Temple and Lehmann bounds for a Coulomb-plus-two-thirds-power potential for charmonium in the p wave

In the continuum in three dimensions, H = −0.625∇² + V(r), in GeV and GeV⁻¹, for two quarks of mass 1.6, with V(r) = −0.4/r + 0.4r^(2/3). Bound the lowest level E with ℓ = 1, using N-term polynomials in r times r² e^(−0.8r) or in r² times r² e^(−0.125r²) as reduced radial functions. Errors are relative to the kinetic energy.

Bounds are rounded outwards (lower ones down, upper ones up), and Temple's parameter ρ is rounded down. Errors and the gap come from the printed numbers.

Temple's bound, E ≥ ⟨H⟩ − σ²/(ρ − ⟨H⟩) with σ² = ⟨H²⟩ − ⟨H⟩², follows from (H − E)(H − ρ) ≥ 0. It needs a ρ above ⟨H⟩ and no higher than the rest of this sector's spectrum. Interval arithmetic shows V + 1.25/r² ≥ 1.8719 + 0.02106268125/sinh²(0.17r) − 1.46831688125 sech²(0.17r). That Pöschl–Teller potential, a constant plus 0.625[α²s(s − 1)/sinh²(αr) − α²b(b + 1) sech²(αr)] with α = 0.17, s = 1.69 and b = 8.53, adds 0.625[−α²(b − s − 2n)²] to that constant for n nodes. It therefore has its second level at 1.8719 + 0.625[−(0.17·4.84)²] ≈ 1.4488, so take ρ = 1.44. For reference, node counting gives 1.05483286 < E < 1.05483287, with a kinetic energy near 0.356. The tables give the N-term Ritz upper bound, that state's variance and Temple bound, and Lehmann's lower bound. Brackets give errors from the middle of the node count's interval.

For u = r² e^(−0.8r), Hu/u = 1.6/r − 0.4 + 0.4r^(2/3). ⟨1/r⟩ = 2/5 = 0.4 and ⟨r^(2/3)⟩ ≈ 2.09108, so ⟨H⟩ ≈ 1.07643. The square is 2.56/r² − 1.28/r + 1.28/r^(1/3) + 0.16 − 0.32r^(2/3) + 0.16r^(4/3), so ⟨H²⟩ ≈ 0.5461333 − 0.5120000 + 0.9176834 + 0.1600000 − 0.6691441 + 0.7624394 ≈ 1.205112 and σ² ≈ 0.046410. Temple subtracts 0.046410/0.36357 ≈ 0.1277.
With u normalized and ru added, the matrices of 1, H and H² are S ≈ [[1, 3.125], [3.125, 11.7188]], H ≈ [[1.07643, 3.31236], [3.31236, 13.2807]] and G ≈ [[1.20511, 3.47484], [3.47484, 15.4484]]. From the unrounded entries, Ritz's equation is λ² − 2.65873λ + 1.70188 ≈ 0. Lehmann's bound, the best Temple bound in the span, is the root below ρ of det(G − ρH − λ(H − ρS)), here λ² − 4.81803λ + 3.94371 ≈ 0.
N | Ritz | its σ² | its Temple bound | Lehmann
1 | 1.0765 (6.1%) | 0.0464 | 0.948 (30%) | 0.948 (30%)
2 | 1.074 (5.4%) | 0.0305 | 0.990 (18%) | 1.0453 (2.7%)
3 | 1.05664 (0.51%) | 0.00183 | 1.0518 (0.85%) | 1.0534 (0.40%)
4 | 1.05524 (0.11%) | 0.00228 | 1.0493 (1.6%) | 1.0534 (0.40%)
6 | 1.054863 (0.0085%) | 0.0000608 | 1.05470 (0.037%) | 1.054757 (0.021%)
8 | 1.0548359 (0.00085%) | 0.0000257 | 1.054769 (0.018%) | 1.054811 (0.0061%)
At N = 8 (0.1 s), the Ritz state's innermost 1% of probability carries 77% of σ², and its outermost 1% carries 7%. The node count's ρ = 1.466 would take Lehmann's bound to 1.0548243 (0.0024%).

For u = r² e^(−0.125r²), Hu/u = −0.4/r + 0.78125 + 0.4r^(2/3) − 0.0390625r². ⟨1/r⟩ = 2/(3√π) ≈ 0.37612639, ⟨r^(2/3)⟩ ≈ 2.0593144 and ⟨r²⟩ = 10, so ⟨H⟩ ≈ 1.0639002. The square is 0.16/r² − 0.625/r − 0.32/r^(1/3) + 0.6103515625 + 0.625r^(2/3) + 0.03125r + 0.16r^(4/3) − 0.06103515625r² − 0.03125r^(8/3) + 0.00152587890625r⁴, so ⟨H²⟩ ≈ 0.026667 − 0.235079 − 0.227484 + 0.610352 + 1.287072 + 0.094032 + 0.711234 − 0.610352 − 0.729341 + 0.213623 ≈ 1.140724 and σ² ≈ 0.008840. Temple subtracts 0.008840/0.3761 ≈ 0.02350.
Adding r²u gives S ≈ [[1, 10], [10, 140]], H ≈ [[1.0639, 10.4757], [10.4757, 164.639]] and G ≈ [[1.14072, 10.9989], [10.9989, 201.846]]. From the unrounded entries, Ritz's equation is λ² − 2.601786λ + 1.635490 ≈ 0. Lehmann's is λ² − 2.905567λ + 1.940524 ≈ 0.
N | Ritz | its σ² | its Temple bound | Lehmann
1 | 1.0640 (2.6%) | 0.00884 | 1.040 (4.2%) | 1.040 (4.2%)
2 | 1.0625 (2.2%) | 0.00853 | 1.039 (4.4%) | 1.040 (4.2%)
3 | 1.05565 (0.23%) | 0.00230 | 1.0496 (1.5%) | 1.0503 (1.3%)
4 | 1.05559 (0.21%) | 0.00215 | 1.0499 (1.4%) | 1.0504 (1.2%)
6 | 1.05504 (0.058%) | 0.00101 | 1.0524 (0.68%) | 1.0526 (0.63%)
8 | 1.054923 (0.025%) | 0.000619 | 1.0533 (0.43%) | 1.0534 (0.40%)
At N = 8 (0.1 s), the Ritz state's innermost 1% of probability carries 70% of σ², and its outermost 1% carries 3%.

With ρ = 1.44, the tables give at best 1.054811 ≤ E ≤ 1.0548359, a gap of 0.0070%.